CH₃ torsion in 3-fluoro-2-methylfuran: the A–E splitting

The CH₃ group of 3-fluoro-2-methylfuran (SMILES Cc1occc1F) turns about its C–C bond. In cm⁻¹, on 2π-periodic functions,

H = −5.38 d²/dφ² + V, V = 327(1 − cos 3φ)/2 − 7(1 − cos 6φ)/2.

V was fitted to MP2/def2-TZVP energies along a relaxed scan, and F = 5.38 comes from the reduced moment of inertia; the rounded numbers define H.

H mixes the waves exp(imφ) only within a class of m modulo 3. Let E_A and E_E be the lowest levels for m ≡ 0 and m ≡ 1, and bound δ = E_E − E_A. All claims are about this model, not about experiment.

Bounds, including derived ones, are rounded outwards (lower ones down, upper ones up). Widths, ratios and the difference of two Ritz values come from the printed numbers.

With c = cos 3φ, V = 156.5 − 163.5c + 7c² ≥ 0. The positive function exp(bc) has local energy Hψ/ψ = V + 48.42(bc − b²(1 − c²)). At b = 1.12 that is 95.76195 − 109.2696c + 67.73805c², least at c = 0.807, so by Barta's inequality both levels are at least 51.69.

In plane waves the diagonal is 5.38m² + 160, and m is coupled to m ± 3 by −81.75 and to m ± 6 by 1.75. For E_E keep the 3 waves m = −2, 1, 4, whose diagonal entries are 181.52, 165.38, 246.08. The lowest eigenvector of this block is about (0.549, 0.761, 0.346), and gives E_E ≤ 69.3.

Since V ≥ 0 and E_E ≤ 69.3, on the omitted waves H − E_E is at least the diagonal matrix 5.38m² − 69.3, which is 65.2 at m = −5, 194.32 at m = 7, 275.02 at m = −8 and 468.7 at m = 10, and larger beyond. Eliminating them (a Schur complement) therefore takes at most Σₘ H_am H_mb/(5.38m² − 69.3) from the block, as a matrix in a and b. The corners lose 81.75²/65.2 + 1.75²/275.02 = 102.51 at m = −2 and 81.75²/194.32 + 1.75²/468.7 = 34.399 at m = 4; the off-diagonal entries beside them lose −2.19 and −0.736, and the diagonal loses 0.0627 at m = 1. With 21.9 subtracted from its diagonal, the lowered block has the positive pivots 57.11, 32.59, 0.28. So E_E ≥ 21.9.

Keeping more waves of least |m| in each class gives:

waves | E_A | E_E | δ | width/final δ | time
1 | ≤ 160.0 | ≤ 165.4 | no bound | – | 1 ms
3 | [44.6, 66.8] | [21.9, 69.3] | [−45, 25] | 2400 | 9 ms
5 | [57.53, 58.03] | [57.35, 58.33] | [−0.7, 0.8] | 52 | 20 ms
7 | [57.6819, 57.6864] | [57.708, 57.722] | [0.021, 0.041] | 0.69 | 30 ms
9 | [57.682729, 57.682743] | [57.711596, 57.711649] | [0.028853, 0.028920] | 0.0023 | 50 ms
11 | [57.68273108, 57.68273110] | [57.71160366, 57.71160374] | [0.02887256, 0.02887266] | 3.5×10⁻⁶ | 80 ms

With 1 wave the omitted floor, 48.42 at |m| = 3, is not above the rounded upper bound 160, so E_A has no Schur bound. Barta's bound misses E_A by 6.0, or 210 times δ, and the Schur bound overtakes it with 5 waves. The two levels' brackets separate with 7 waves. The difference of two Ritz values is no bound: with 5 waves it is 0.30. For 3-fluoro-2-methylfuran the splitting is 865.57 to 865.59 MHz, 0.00537 of the free rotor's value 5.38 cm⁻¹.

Changing one thing at a time:

change | waves | E_A | δ | lower end/0.02887256
CD₃ (F = 2.75) | 15 | [41.798, 41.799] | [0.0004201, 0.0004202] | 0.0146
CT₃ (F = 1.87) | 17 | [34.656, 34.657] | [1.827×10⁻⁵, 1.828×10⁻⁵] | 0.000633
cos 6φ term dropped | 11 | [59.698, 59.699] | [0.0270353, 0.0270359] | 0.936
coefficient 327 lowered to 280 | 11 | [52.840, 52.841] | [0.05535, 0.05536] | 1.92
coefficient 327 raised to 380 | 11 | [62.719, 62.720] | [0.01446, 0.01447] | 0.501

Without the term in cos 6φ H is Mathieu's operator with q = 327/48.42 ≈ 6.75341. The deep-well formula 290.52·√(2/π)·q^(3/4)·exp(−4√q) gives 0.02970, which is 1.10 times the certified 0.0270353.

Gaps and ratios use the printed bounds unless stated. Intermediate decimals and uncertified values are each rounded from full precision. The final splitting is the row with 11 waves.